Casimir inequalities for a spin-(1, ½, 1) Heisenberg strip with three sites, one triangle and one pentagon per cell

Each cell n ∈ ℤ has spins aₙ, bₙ and cₙ of lengths 1, ½ and 1 (ħ = 1), and

H = Σₙ [aₙ·bₙ + aₙ·cₙ + bₙ·cₙ + bₙ·aₙ₊₁ + cₙ·aₙ₊₂].

Bound the ground-state energy per cell, e, in exact rationals by adding angular momenta.

Bounds and percentage ranges are rounded outwards (lower ends down, upper ends up), but a fraction's decimal after ≈ is rounded to the nearest. The gap and percentages come from the printed bounds.

Averaged over n, let x = ⟨aₙ·bₙ⟩, y = ⟨aₙ·cₙ⟩, z = ⟨bₙ·cₙ⟩, u = ⟨bₙ·aₙ₊₁⟩ and v = ⟨cₙ·aₙ₊₂⟩, so that e = x + y + z + u + v. A block here is two groups of spins, with one coupling inside each and one between them. The pairs in a group of total length A add up to [A(A + 1) − Σs(s + 1)]/2, and groups of lengths A ≥ B have a scalar product in [−B(A + 1), AB]. A block's lowest level is a linear inequality on the means, and a linear program combines these.

Single bonds give x ≥ −1, y ≥ −2, z ≥ −1, u ≥ −1 and v ≥ −2, so e ≥ −1 − 2 − 1 − 1 − 2 = −7.

Blocks of three spins:
- (a₁ + b₁ + c₁)² ≥ 3/4 (spin ½ or more) puts its three pairs' sum at or above (3/4 − 2×2 − 3/4)/2, so x + y + z ≥ −2 (the last optimum had −4).
- a₃·(c₁ + b₂) ≥ −1×(3/2 + 1), so u + v ≥ −5/2 (was −3).
Then e = (x + y + z) + (u + v) ≥ −2 − 5/2 = −9/2 = −4.5. An optimal point is x = −3/4, y = −5/4, z = 0, u = −3/4, v = −7/4. Such blocks of four, five or six gain nothing in x, y, z, u and v alone.

Bring in the uncoupled p = ⟨bₙ·bₙ₊₁⟩ and q = ⟨bₙ·aₙ₊₂⟩, which must cancel in the end:
- With a₂ + b₂ of length ½ or 3/2, 3 (b₁ + c₂)·(a₂ + b₂) + 5 a₂·b₂ is at least −15/4 − 5 = −35/4 or −45/4 + 5/2 = −35/4, so 5x + 3y + 3z + 3u + 3p ≥ −35/4.
- With b₁ + c₁ of length ½ or 3/2, (a₁ + a₃)·(b₁ + c₁) + 2 b₁·c₁ is at least −3/2 − 2 = −7/2 or −9/2 + 1 = −7/2, so x + y + 2z + v + q ≥ −7/2.
- a₃·(c₁ + b₂ + b₃) ≥ −1×(2 + 1), so x + u + v ≥ −3 (was −13/4).
- a₃·(c₁ + b₂ + c₃) ≥ −1×(5/2 + 1), so y + u + v ≥ −7/2 (was −15/4).
- With c₁ + a₃ of length 0, 1 or 2, −2 b₁·(c₁ + a₃) + c₁·a₃ is at least 0 − 2 = −2, −1 − 1 = −2 or −2 + 1 = −1, so −2z + v − 2q ≥ −2.
- With b₂ + a₃ of length ½ or 3/2, −3 b₁·(b₂ + a₃) + b₂·a₃ is at least −3/4 − 1 = −7/4 or −9/4 + 1/2 = −7/4, so u − 3p − 3q ≥ −7/4.
Then e = (3/29)(5x + 3y + 3z + 3u + 3p) + (11/29)(x + y + 2z + v + q) + (3/29)(x + u + v) + (9/29)(y + u + v) + (1/29)(−2z + v − 2q) + (5/29)(u + v) + (3/29)(u − 3p − 3q) ≥ −105/116 − 77/58 − 9/29 − 63/58 − 2/29 − 25/58 − 21/116 = −125/29 ≈ −4.3103. An optimal point is x = −1/2, y = −1, z = −9/29, u = −41/58, v = −52/29, p = −23/348, q = 12/29.

Bring in the uncoupled r = ⟨cₙ·bₙ₊₁⟩ and t = ⟨aₙ·aₙ₊₂⟩, which must cancel in the end:
- With a₁ + b₁ + a₃ of length ½, 3/2 or 5/2, 5 c₁·(a₁ + b₁ + a₃) + 2 (a₁·b₁ + a₁·a₃ + b₁·a₃) is at least −5 − 4 = −9, −25/2 − 1 = −27/2 or −35/2 + 4 = −27/2, so 2x + 5y + 5z + 5v + 2q + 2t ≥ −27/2.
- With a₁ + b₁ of length ½ or 3/2, −3 a₃·(a₁ + b₁) + 2 a₁·b₁ is at least −3/2 − 2 = −7/2 or −9/2 + 1 = −7/2, so 2x − 3q − 3t ≥ −7/2.
- With b₁ + c₁ of length ½ or 3/2, −3 b₂·(b₁ + c₁) + b₁·c₁ is at least −3/4 − 1 = −7/4 or −9/4 + 1/2 = −7/4, so z − 3p − 3r ≥ −7/4.
- (c₁ + b₂ + a₃)² ≥ 3/4 (spin ½ or more) puts its three pairs' sum at or above (3/4 − 2×2 − 3/4)/2, so u + v + r ≥ −2.
Then e = (1/7)(5x + 3y + 3z + 3u + 3p) + (3/35)(2x + 5y + 5z + 5v + 2q + 2t) + (2/35)(2x − 3q − 3t) + (1/7)(y + u + v) + (1/7)(z − 3p − 3r) + (3/7)(u + v + r) ≥ −5/4 − 81/70 − 1/5 − 1/2 − 1/4 − 6/7 = −59/14 ≈ −4.2143. An optimal point is x = −1/2, y = −73/63, z = −3/14, u = −37/42, v = −92/63, p = 43/252, q = 5/42, r = 43/126, t = 5/7.

All two-group blocks of up to six among nine consecutive spins (ordered a₁, b₁, c₁, a₂, …), with 24 unknowns, give e ≥ −3.8797 from 17 inequalities, a separate certificate that is not printed. The uncoupled p, q, r and t were picked with hindsight, by trying subsets of the means in this program's certificate.

From above, take products of blocks in which two groups at full length are coupled to their least total spin. The projection theorem gives the moments, and a bond between blocks has their product. Periods of 1, 2 and 3 cells were searched.
- Single spins, repeated every cell: point a₁ up and b₁, c₁ down. Then x = −1/2, y = −1, z = 1/2, u = −1/2 and v = −1, so e ≤ −5/2 = −2.5.
- Pairs: nothing lower was found.
- Up to five spins, repeated every three cells: couple c₁ + b₂ + b₃ (spin 2) with a₃ to total spin 1, pointing down, so that, for example, ⟨c₁·a₃⟩ = −3/2, ⟨b₂·a₃⟩ = −3/4, ⟨cᶻ₁⟩ = −3/4, ⟨bᶻ₂⟩ = −3/8 and ⟨aᶻ₃⟩ = 1/2; couple c₃ + b₄ + c₅ (spin 5/2) with a₅ to total spin 3/2, pointing down, so that, for example, ⟨b₄·a₅⟩ = −7/10, ⟨c₃·a₅⟩ = −7/5, ⟨bᶻ₄⟩ = −21/50, ⟨cᶻ₃⟩ = −21/25 and ⟨aᶻ₅⟩ = 3/5; point a₁ up. Then x = (−21/50 − 9/40 − 3/4)/3 = −93/200, y = (−3/4 − 7/5 − 21/50)/3 = −257/300, z = 63/200, u = (−7/10 − 3/4 − 3/8)/3 = −73/120 and v = (−3/2 − 21/25 − 7/5)/3 = −187/150, so e ≤ −1717/600 ≈ −2.8617.

Numerically, locally translation-invariant density matrices on 8 spins certify e ≥ −3.691 (1 s for the best cluster tried), and a matrix-product state of bond dimension 32 certifies e ≤ −3.518 (2 s). The gap between the rational bounds −3.8797 (from all two-group blocks) and −1717/600 is 1.02, about 29% of |e| ≈ 3.518. By the numerical bounds, the rational lower bound's own error is 18 to 36% of that gap.

The matrix-product state has x = 0.2441, y = −1.1693, z = −0.5438, u = −0.7636, v = −1.2855, p = −0.1250, q = 0.2869, r = 0.4095 and t = 0.6735 (uncertified). Its excess over −59/14 is the sum of each inequality's slack times its multiplier:

inequality | slack | multiplier | product
5x + 3y + 3z + 3u + 3p ≥ −35/4 | 2.1654 | 1/7 | 0.3093
2x + 5y + 5z + 5v + 2q + 2t ≥ −27/2 | 0.9160 | 3/35 | 0.0785
2x − 3q − 3t ≥ −7/2 | 1.1070 | 2/35 | 0.0633
y + u + v ≥ −7/2 | 0.2816 | 1/7 | 0.0402
z − 3p − 3r ≥ −7/4 | 0.3527 | 1/7 | 0.0504
u + v + r ≥ −2 | 0.3604 | 3/7 | 0.1545

These products, from the rounded means, add up to 0.6962.

With coupling J on the v bonds, e = x + y + z + u + Jv. Leaving out the uncoupled pairs, the inequalities above give:

J | optimal x, y, z, u, v | e ≥
0 to 1 | −1/2, −1, −1/2, −1, −3/2 | −3 − (3/2)J
1 to 4 | −1/2, −1, −1/2, −1/2, −2 | −5/2 − 2J